Temple's bound as a function of the coupling for a particle on the 3-sphere

(a) A particle on the unit 3-sphere has H = −∇² + V with V = gP and P = −4 cos θ − cos²θ (ħ²/2m = 1), where θ is the angle from a pole. E₀ is its lowest energy. Enclose E₀ by explicit functions of a small g ≥ 0.
(b) As in (a), with P = −2 cos θ − cos²θ.
(c) As in (a), with P = −cos θ − cos²θ.

Bounds are rounded outwards (lower ones down, upper ones up). Percentage gaps come from the rounded numbers as printed.

(a) The ground state has no node, so work among functions of θ alone. Here ∇²ψ = ψ″ + 2ψ′ cot θ, with weight sin²θ. Put c = cos θ ∈ [−1, 1].

At g = 0, φ = 1 has energy 0 and the next level is 3. As
  P + 5 = −c² − 4c + 5 = (1 − c)(c + 5) ≥ 0
the next level stays at or above 3 − 5g. Averaging over the normalized measure, ⟨cⁿ⁺²⟩/⟨cⁿ⟩ = (n + 1)/(n + 4) and odd moments vanish, so ⟨c²⟩ = 1/4, ⟨c⁴⟩ = 1/8, ⟨c⁶⟩ = 5/64 and ⟨c⁸⟩ = 7/128. Then
  ⟨P⟩ = ⟨−c² − 4c⟩ = −1/4
  ⟨P²⟩ = ⟨c⁴ + 8c³ + 16c²⟩ = 1/8 + 4 = 33/8
so for g < 12/19, Temple's inequality puts E₀ between η = −g/4 and η − (65/16)g²/(3 − 19g/4).

The state ψ = (1 + gh)φ with h = c²/8 + 4c/3 − 1/32 has ⟨h⟩ = 0 and cancels the first order, leaving (H − η)ψ = g²Rφ with R = (P + 1/4)h = −c⁴/8 − 11c³/6 − 253c²/48 + 11c/24 − 1/128. Here
  ⟨h²⟩ = ⟨c⁴/64 + c³/3 + 2039c²/1152 − c/12 + 1/1024⟩ = 1/512 + 2039/4608 + 1/1024 = 4105/9216
  ⟨R⟩ = ⟨−c⁴/8 − 11c³/6 − 253c²/48 + 11c/24 − 1/128⟩ = −1/64 − 253/192 − 1/128 = −515/384
  ⟨hR⟩ = ⟨−c⁶/64 − 19c⁵/48 − 7141c⁴/2304 − 1991c³/288 + 7141c²/9216 − 19c/768 + 1/4096⟩ = −5/4096 − 7141/18432 + 7141/36864 + 1/4096 = −7177/36864
  ⟨R²⟩ = ⟨c⁸/64 + 11c⁷/24 + 2695c⁶/576 + 5533c⁵/288 + 120283c⁴/4608 − 5533c³/1152 + 2695c²/9216 − 11c/1536 + 1/16384⟩ = 7/8192 + 13475/36864 + 120283/36864 + 2695/36864 + 1/16384 = 545947/147456
So the squared norm is N = 1 + 4105g²/9216, and the form of H − η is q = −515g²/384 − 7177g³/36864. With Δ = 3 − 19g/4, Temple's inequality reads (Δq − g⁴⟨R²⟩)/(ΔN − q) ≤ E₀ − η ≤ q/N while ΔN > q, that is
  (−515g²/128 + 23701g³/4096 − 8533g⁴/3072)/(3 − 19g/4 + 8225g²/3072 − 11803g³/6144) ≤ E₀ − η ≤ (−515g²/384 − 7177g³/36864)/(1 + 4105g²/9216)
Both sides start with the second-order term −515g²/384.

At three couplings, the last bounds on E₀ and their gap as a share of the second-order term are
g | lower | upper | numerical (uncertified) | size of that term | gap
1/16 | −0.0209128 | −0.0209022 | −0.0209059 | 0.00524 | 0.20%
1/6 | −0.07998 | −0.07935 | −0.07953 | 0.0373 | 1.7%
1/3 | −0.2459 | −0.2321 | −0.2349 | 0.149 | 9.3%

(b) At g = 0, φ = 1 has energy 0 and the next level is 3. As
  P + 3 = −c² − 2c + 3 = (1 − c)(c + 3) ≥ 0
the next level stays at or above 3 − 3g. Averaging over the normalized measure, ⟨cⁿ⁺²⟩/⟨cⁿ⟩ = (n + 1)/(n + 4) and odd moments vanish, so ⟨c²⟩ = 1/4, ⟨c⁴⟩ = 1/8, ⟨c⁶⟩ = 5/64 and ⟨c⁸⟩ = 7/128. Then
  ⟨P⟩ = ⟨−c² − 2c⟩ = −1/4
  ⟨P²⟩ = ⟨c⁴ + 4c³ + 4c²⟩ = 1/8 + 1 = 9/8
so for g < 12/11, Temple's inequality puts E₀ between η = −g/4 and η − (17/16)g²/(3 − 11g/4).

The state ψ = (1 + gh)φ with h = c²/8 + 2c/3 − 1/32 has ⟨h⟩ = 0 and cancels the first order, leaving (H − η)ψ = g²Rφ with R = (P + 1/4)h = −c⁴/8 − 11c³/12 − 61c²/48 + 11c/48 − 1/128. Here
  ⟨h²⟩ = ⟨c⁴/64 + c³/6 + 503c²/1152 − c/24 + 1/1024⟩ = 1/512 + 503/4608 + 1/1024 = 1033/9216
  ⟨R⟩ = ⟨−c⁴/8 − 11c³/12 − 61c²/48 + 11c/48 − 1/128⟩ = −1/64 − 61/192 − 1/128 = −131/384
  ⟨hR⟩ = ⟨−c⁶/64 − 19c⁵/96 − 1765c⁴/2304 − 455c³/576 + 1765c²/9216 − 19c/1536 + 1/4096⟩ = −5/4096 − 1765/18432 + 1765/36864 + 1/4096 = −1801/36864
  ⟨R²⟩ = ⟨c⁸/64 + 11c⁷/48 + 667c⁶/576 + 1309c⁵/576 + 5515c⁴/4608 − 1309c³/2304 + 667c²/9216 − 11c/3072 + 1/16384⟩ = 7/8192 + 3335/36864 + 5515/36864 + 667/36864 + 1/16384 = 38203/147456
So the squared norm is N = 1 + 1033g²/9216, and the form of H − η is q = −131g²/384 − 1801g³/36864. With Δ = 3 − 11g/4, Temple's inequality reads (Δq − g⁴⟨R²⟩)/(ΔN − q) ≤ E₀ − η ≤ q/N while ΔN > q, that is
  (−131g²/128 + 9727g³/12288 − 2299g⁴/18432)/(3 − 11g/4 + 2081g²/3072 − 4781g³/18432) ≤ E₀ − η ≤ (−131g²/384 − 1801g³/36864)/(1 + 1033g²/9216)
Both sides start with the second-order term −131g²/384.

At three couplings, the last bounds on E₀ and their gap as a share of the second-order term are
g | lower | upper | numerical (uncertified) | size of that term | gap
1/9 | −0.0320585 | −0.0320505 | −0.0320535 | 0.00421 | 0.19%
1/4 | −0.084656 | −0.084431 | −0.084503 | 0.0213 | 1.1%
1/2 | −0.2185 | −0.2139 | −0.2150 | 0.0853 | 5.4%

(c) At g = 0, φ = 1 has energy 0 and the next level is 3. As
  P + 2 = −c² − c + 2 = (1 − c)(c + 2) ≥ 0
the next level stays at or above 3 − 2g. Averaging over the normalized measure, ⟨cⁿ⁺²⟩/⟨cⁿ⟩ = (n + 1)/(n + 4) and odd moments vanish, so ⟨c²⟩ = 1/4, ⟨c⁴⟩ = 1/8, ⟨c⁶⟩ = 5/64 and ⟨c⁸⟩ = 7/128. Then
  ⟨P⟩ = ⟨−c² − c⟩ = −1/4
  ⟨P²⟩ = ⟨c⁴ + 2c³ + c²⟩ = 1/8 + 1/4 = 3/8
so for g < 12/7, Temple's inequality puts E₀ between η = −g/4 and η − (5/16)g²/(3 − 7g/4).

The state ψ = (1 + gh)φ with h = c²/8 + c/3 − 1/32 has ⟨h⟩ = 0 and cancels the first order, leaving (H − η)ψ = g²Rφ with R = (P + 1/4)h = −c⁴/8 − 11c³/24 − 13c²/48 + 11c/96 − 1/128. Here
  ⟨h²⟩ = ⟨c⁴/64 + c³/12 + 119c²/1152 − c/48 + 1/1024⟩ = 1/512 + 119/4608 + 1/1024 = 265/9216
  ⟨R⟩ = ⟨−c⁴/8 − 11c³/24 − 13c²/48 + 11c/96 − 1/128⟩ = −1/64 − 13/192 − 1/128 = −35/384
  ⟨hR⟩ = ⟨−c⁶/64 − 19c⁵/192 − 421c⁴/2304 − 71c³/1152 + 421c²/9216 − 19c/3072 + 1/4096⟩ = −5/4096 − 421/18432 + 421/36864 + 1/4096 = −457/36864
  ⟨R²⟩ = ⟨c⁸/64 + 11c⁷/96 + 5c⁶/18 + 253c⁵/1152 − 137c⁴/4608 − 253c³/4608 + 5c²/288 − 11c/6144 + 1/16384⟩ = 7/8192 + 25/1152 − 137/36864 + 5/1152 + 1/16384 = 3427/147456
So the squared norm is N = 1 + 265g²/9216, and the form of H − η is q = −35g²/384 − 457g³/36864. With Δ = 3 − 7g/4, Temple's inequality reads (Δq − g⁴⟨R²⟩)/(ΔN − q) ≤ E₀ − η ≤ q/N while ΔN > q, that is
  (−35g²/128 + 501g³/4096 − 19g⁴/12288)/(3 − 7g/4 + 545g²/3072 − 233g³/6144) ≤ E₀ − η ≤ (−35g²/384 − 457g³/36864)/(1 + 265g²/9216)
Both sides start with the second-order term −35g²/384.

At three couplings, the last bounds on E₀ and their gap as a share of the second-order term are
g | lower | upper | numerical (uncertified) | size of that term | gap
1/6 | −0.0442580 | −0.0442538 | −0.0442556 | 0.00253 | 0.17%
1/2 | −0.14957 | −0.14916 | −0.14930 | 0.0228 | 1.8%
1 | −0.3599 | −0.3506 | −0.3526 | 0.0911 | 10%